Hydrogen in a lens-shaped cavity and an electric field

Hard paraboloids keep an electron to r + z < 6 and r − z < 8, with H = −½∇² − 1/r − 0.2z, in atomic units. Enclose E, the lowest level with L_z = 2, in the 3D continuum.

Bounds are rounded outwards (lower ones down, upper ones up), as are the least and greatest ratios before they are added. Gaps come from the printed numbers.

The cavity runs from z = −4 to 3, so the free atom gives E ≥ −1/18 − 0.6.

With ξ = r + z, η = r − z and ψ = (x + iy)² f(ξ)g(η), r(H − ε)ψ/ψ = α(ξ) + β(η) − 1, where
  αf = −ξf″ − 3f′ + (−0.05ξ² − ½εξ)f,
  βg = −ηg″ − 3g′ + (0.05η² − ½εη)g.
For positive f and g that vanish at the wall, min α + min β ≥ 1 proves E ≥ ε, and max α + max β ≤ 1 proves E ≤ ε, since (H − ε)ψ/ψ then has one sign (Barta). Put ξ = 6t in f and η = 8t in g, with derivatives in t from now on. When a quotient's numerator and denominator are expanded in t^j(1 − t)^(n − j), it is a weighted mean of the ratios of their coefficients.

At ε = 0.33:
  6αf = −t f″ − 3f′ − (5.94t + 10.8t²)f, and a finite α needs f″(1) = −3f′(1),
  f = (1 − t)(5 + 2t − 2t³ − 3t⁴ + 2t⁵) = 5 − 3t − 2t² − 2t³ − t⁴ + 5t⁵ − 2t⁶,
  α = (9 − 4.7t − 10.88t² + 57.4t³ − 84.12t⁴ + 39.42t⁵ + 20.52t⁶ − 21.6t⁷)/[6(5 + 2t − 2t³ − 3t⁴ + 2t⁵)],
  with ratios 9/30 ≈ 0.300, 58.3/222 ≈ 0.263, 149.92/702 ≈ 0.214, 247.5/1218 ≈ 0.203, 257.68/1224 ≈ 0.211, 141.16/696 ≈ 0.203, 57/204 ≈ 0.279, 5.04/24 ≈ 0.210.
  βg = −0.125t g″ − 0.375g′ − (1.32t − 3.2t²)g, and a finite β needs g″(1) = −3g′(1),
  g = (1 − t)(15 − 24t + 7t² + 11t³ − 9t⁴ + 2t⁵) = 15 − 39t + 31t² + 4t³ − 20t⁴ + 11t⁵ − 2t⁶,
  β = (14.625 − 36.175t + 55.805t² − 49.915t³ − 4.12t⁴ + 47.08t⁵ − 31.44t⁶ + 6.4t⁷)/(15 − 24t + 7t² + 11t³ − 9t⁴ + 2t⁵),
  with ratios 14.625/15 ≈ 0.975, 66.2/81 ≈ 0.817, 145.88/178 ≈ 0.820, 198.36/211 ≈ 0.940, 142.645/150 ≈ 0.951, 57.78/66 ≈ 0.875, 15.05/17 ≈ 0.885, 2.26/2 ≈ 1.130.
Since 0.20 + 0.81 > 1, E ≥ 0.33.

At ε = 0.41:
  αf = −(1/6)t f″ − 0.5f′ − (1.23t + 1.8t²)f,
  f = (1 − t)(9 + 6t − 7t³ − 3t⁴ + 3t⁵) = 9 − 3t − 6t² − 7t³ + 4t⁴ + 6t⁵ − 3t⁶,
  α = (1.5 − 1.57t + 3.42t² + 0.2t³ − 15.39t⁴ + 16.29t⁵ + 1.71t⁶ − 5.4t⁷)/(9 + 6t − 7t³ − 3t⁴ + 3t⁵),
  with ratios 1.5/9 ≈ 0.167, 8.93/69 ≈ 0.129, 25.5/225 ≈ 0.113, 46.25/398 ≈ 0.116, 40.71/404 ≈ 0.101, 13.47/231 ≈ 0.058, 7.1/68 ≈ 0.104, 0.76/8 ≈ 0.095.
  βg = −0.125t g″ − 0.375g′ − (1.64t − 3.2t²)g,
  g = (1 − t)(13 − 15t − 11t² + 31t³ − 21t⁴ + 5t⁵) = 13 − 28t + 4t² + 42t³ − 52t⁴ + 26t⁵ − 5t⁶,
  β = (10.5 − 14.82t − 6.05t² + 53.79t³ − 116.04t⁴ + 133.64t⁵ − 75.4t⁶ + 16t⁷)/(13 − 15t − 11t² + 31t³ − 21t⁴ + 5t⁵),
  with ratios 10.5/13 ≈ 0.808, 58.68/76 ≈ 0.772, 125.53/172 ≈ 0.730, 168.74/206 ≈ 0.819, 109.72/148 ≈ 0.741, 45.96/66 ≈ 0.696, 13.25/17 ≈ 0.779, 1.62/2 ≈ 0.810.
Since 0.17 + 0.82 < 1, E ≤ 0.41.

Polynomials fitted to flatten α and β do better, and are checked exactly. Numerical solutions guide the fits and each ε. The ranges are taken at ε ≈ E, and gaps are relative to the rise 0.422 above the free level. Degree 2 gave no enclosure.
degree | range of α | range of β | lower | upper | relative gap | seconds
3 | 0.27 | 0.36 | 0.25 | 0.52 | 0.64 | 0.2
4 | 0.24 | 0.22 | 0.30 | 0.49 | 0.45 | 0.1
6 | 0.0055 | 0.011 | 0.3640 | 0.3697 | 0.014 | 0.1
8 | 1.2e-4 | 0.0010 | 0.36666 | 0.36708 | 0.0010 | 0.1
11 | 8.1e-8 | 4.7e-6 | 0.3668686 | 0.3668704 | 4.3e-6 | 0.2
15 | 7.4e-11 | 9.1e-10 | 0.36686951317 | 0.36686951353 | 8.5e-10 | 0.3
α and β approach the separation constants 0.1688 and 0.8312 (uncertified).

Varying the coefficient of z:
coefficient of z | lower | upper
0.2 | 0.129476 | 0.129477
0 | 0.305828 | 0.305829
−0.2 | 0.366869 | 0.366870
−0.4 | 0.319758 | 0.319759
E is concave in that coefficient, so at −0.2 the chords give −0.31 ≤ ⟨z⟩ ≤ 0.24.